Density-matrix bounds for H₂SiO⁺ as the Si–O bond stretches, (5e, 5o)

The model geometry is planar C2v, with these bond lengths in Å: Si–O 1.62; each Si–H 1.48. Angle: H1–Si–H2 131°. From there Si–O is set to r = 1.4, 1.62, 1.9, 2.3, 2.8, 3.2 and 4.1 Å, the pieces moving rigidly. At each point H is the Coulomb Hamiltonian of 5 electrons in the 5 natural orbitals of a ²B₂ CASSCF/def2-SVP solution, with 9 inner orbitals (5 a₁, 2 b₁, 2 b₂) kept full. This finite model is defined by its integrals in double precision, and its lower bounds say nothing about the continuum.

Orbitals at 1.62 Å (C2v labels; main atomic weights; outer means beyond the valence shells):
1 (a₁): on O; O 2s 84%, O 2p 12%
2 (a₁): σ(Si–O); O 2p 73%, Si 3p 14%
3 (b₂): O 2p
4 (a₁): σ*(Si–O); Si 3p 30%, Si 3s 19%, O 2p 13%, non-valence 27%
5 (b₁): outer O d

E(r) is H's lowest doublet eigenvalue, in millihartree (mEh) from −364.455 hartree. The correlation energy will mean its depth below Φ, the high-spin determinant of these orbitals with most weight in that state. How do the lower bounds hold up along this path, and what do they prove about its shape?

Energy bounds are rounded outwards (lower ones down, upper ones up). The gaps and percentages that follow come from the printed numbers, and are rounded up where marked ≤.

⟨H⟩ is linear in the one- and two-electron density matrices (the moments), so its minimum under conditions that every state obeys is a lower bound, here certified in interval arithmetic. The minimizing moments are called the optimum. With annihilators a, occupations n = a†a and their total N, ⟨B†B⟩ ≥ 0 for any linear combination B of monomials aa (D), a†a† (Q) or a†a (G). For aaa (T1) or a†aa (T2), the three-electron terms cancel in ⟨B†B + BB†⟩ ≥ 0. With S_z = S = 1/2, the sum rules are ⟨X(N↑ − 3)⟩ = ⟨X(N↓ − 2)⟩ = ⟨XS₊⟩ = 0 for X = 1 or a†a.

Full CI gives the trial state Ψ (²B₂), which is numerically exact, so the gaps below are the lower bounds' own slack.
r | natural occupations | weight of Φ | correlation energy | E ≤
1.4 Å | 2.00 1.99 1.00 0.01 0.00 | 0.99 | 16.2 | 36.291
1.62 Å | 2.00 1.98 1.00 0.02 0.00 | 0.99 | 21.2 | −21.474
1.9 Å | 2.00 1.96 1.00 0.04 0.00 | 0.98 | 31.9 | 5.592
2.3 Å | 2.00 1.81 1.00 0.19 0.00 | 0.89 | 63.9 | 64.881
2.8 Å | 2.00 1.47 1.00 0.53 0.00 | 0.67 | 125 | 98.328
3.2 Å | 2.00 1.25 1.00 0.75 0.00 | 0.52 | 173 | 105.583
4.1 Å | 2.00 1.06 1.00 0.94 0.00 | 0.41 | 243 | 108.496
At 3.2 Å and 4.1 Å, Φ is a poor reference. It may lie well above the Hartree–Fock determinant, which would make the relative gaps there look smaller.

Lower bounds, with each gap as a share of the correlation energy:
r | DQ | DQG | DQG+T1 | DQG+T1+T2
1.4 Å | 31.00 (33%) | 36.124 (1.0%) | 36.287 (0.025%) | 36.290 (≤ 0.0062%)
1.62 Å | −26.31 (23%) | −21.671 (0.93%) | −21.479 (0.024%) | −21.475 (≤ 0.0048%)
1.9 Å | 1.79 (12%) | 5.453 (0.44%) | 5.585 (0.022%) | 5.591 (≤ 0.0032%)
2.3 Å | 62.71 (3.4%) | 64.781 (0.16%) | 64.869 (0.019%) | 64.880 (≤ 0.0016%)
2.8 Å | 96.804 (1.2%) | 98.252 (0.061%) | 98.316 (0.0096%) | 98.327 (≤ 0.00080%)
3.2 Å | 104.404 (0.68%) | 105.508 (0.043%) | 105.579 (0.0023%) | 105.582 (≤ 0.00058%)
4.1 Å | 107.646 (0.35%) | 108.448 (0.020%) | 108.494 (≤ 0.00083%) | 108.495 (≤ 0.00042%)
mean seconds | 0.06 | 0.1 | 0.2 | 0.6

Next is the DQG optimum, uncertified. An eigenvalue is the least value of a condition's mean square over B with coefficients of norm 1 (– if above −10⁻⁵).
r | DQG gap | largest difference from Ψ's occupations | T1 eigenvalue | T2 eigenvalue | gap closed by T1
1.4 Å | 0.167 | 0.0001 | −0.00038 | −0.00053 | 98%
1.62 Å | 0.197 | 0.0002 | −0.00036 | −0.00061 | 97%
1.9 Å | 0.139 | 0.0001 | −0.00020 | −0.00033 | 95%
2.3 Å | 0.100 | 0.0001 | −0.00019 | −0.00028 | 88%
2.8 Å | 0.076 | 0.0001 | −0.00016 | −0.00018 | 84%
3.2 Å | 0.075 | 0.0002 | −0.00011 | −0.00015 | 95%
4.1 Å | 0.048 | 0.0004 | −0.00008 | −0.00014 | 96%

At 1.62 Å, where the DQG gap is largest in mEh, Ψ has the leading weights |22100⟩ 0.991, |20120⟩ 0.0074, |21110⟩ 0.00083 (digits are occupations of that point's natural orbitals, in order). The DQG optimum violates T2, for example on orbitals 1 [on O], 3 [O 2p], 4 [σ*(Si–O)] and 5 [outer O d]. Take B₁ = a†₃↑a₅↑a₃↓, B₂ = a†₅↓a₄↓a₁↓ and B₃ = a†₄↑a₅↑a₁↓, with {B₁†, B₂} = 0 (braces are anticommutators).
rounded mean of | Ψ | DQG
{B₁†, B₁} = (1−n₃↑)n₃↓n₅↑ + n₃↑(1−n₃↓)(1−n₅↑) = n₃↑ − n₃↑n₃↓ − n₃↑n₅↑ + n₃↓n₅↑ | 0.99843 | 0.99878
{B₂†, B₂} = n₁↓n₄↓(1−n₅↓) + (1−n₁↓)(1−n₄↓)n₅↓ | 0.00803 | 0.00811
{B₃†, B₃} = n₁↓(1−n₄↑)n₅↑ + (1−n₁↓)n₄↑(1−n₅↑) | 0.00064 | 0.00034
{B₁†, B₃} = −[n₅↑ + (1−n₅↑)]a†₃↓a†₄↑a₃↑a₁↓ = −a†₃↓a†₄↑a₃↑a₁↓ | −0.01531 | −0.01711
{B₂†, B₃} = [n₁↓ + (1−n₁↓)]a†₄↑a†₄↓a₅↓a₅↑ = a†₄↑a†₄↓a₅↓a₅↑ | 0.00153 | 0.00160
For B = B₁ − 7B₂ + 37B₃, the last column gives ⟨B†B + BB†⟩ = 0.99878 + 49×0.00811 + 1369×0.00034 − 74×0.01711 − 518×0.00160 = −0.23331, against 0.34258 in Ψ. Alone, this 3×3 block gives E ≥ −21.649, closing 11% of the gap.

That optimum also violates T1, for example on orbitals 2 [σ(Si–O)] and 3 [O 2p]. For B = a₃↓a₃↑a₂↓, {B†, B} = n₂↓n₃↑n₃↓ + (1−n₂↓)(1−n₃↑)(1−n₃↓) = 1 − n₂↓ − n₃↑ − n₃↓ + n₂↓n₃↑ + n₂↓n₃↓ + n₃↑n₃↓ has the rounded mean 0.00000 in Ψ, but −0.00011 in that optimum. Alone, this inequality gives E ≥ −21.660, closing 5.6% of the gap.

One point's lower bound and another's upper bound enclose E(4.1 Å) − E(1.62 Å), which the trial energies put at 129.97.
conditions | at least | at most | width over that
DQG | 108.448 − (−21.474) = 129.922 | 108.496 − (−21.671) = 130.167 | 0.19%
DQG+T1 | 108.494 − (−21.474) = 129.968 | 108.496 − (−21.479) = 129.975 | 0.0054%
DQG+T1+T2 | 108.495 − (−21.474) = 129.969 | 108.496 − (−21.475) = 129.971 | 0.0015%
DQ proves that 1.62 Å is the lowest of these points in this orbital space.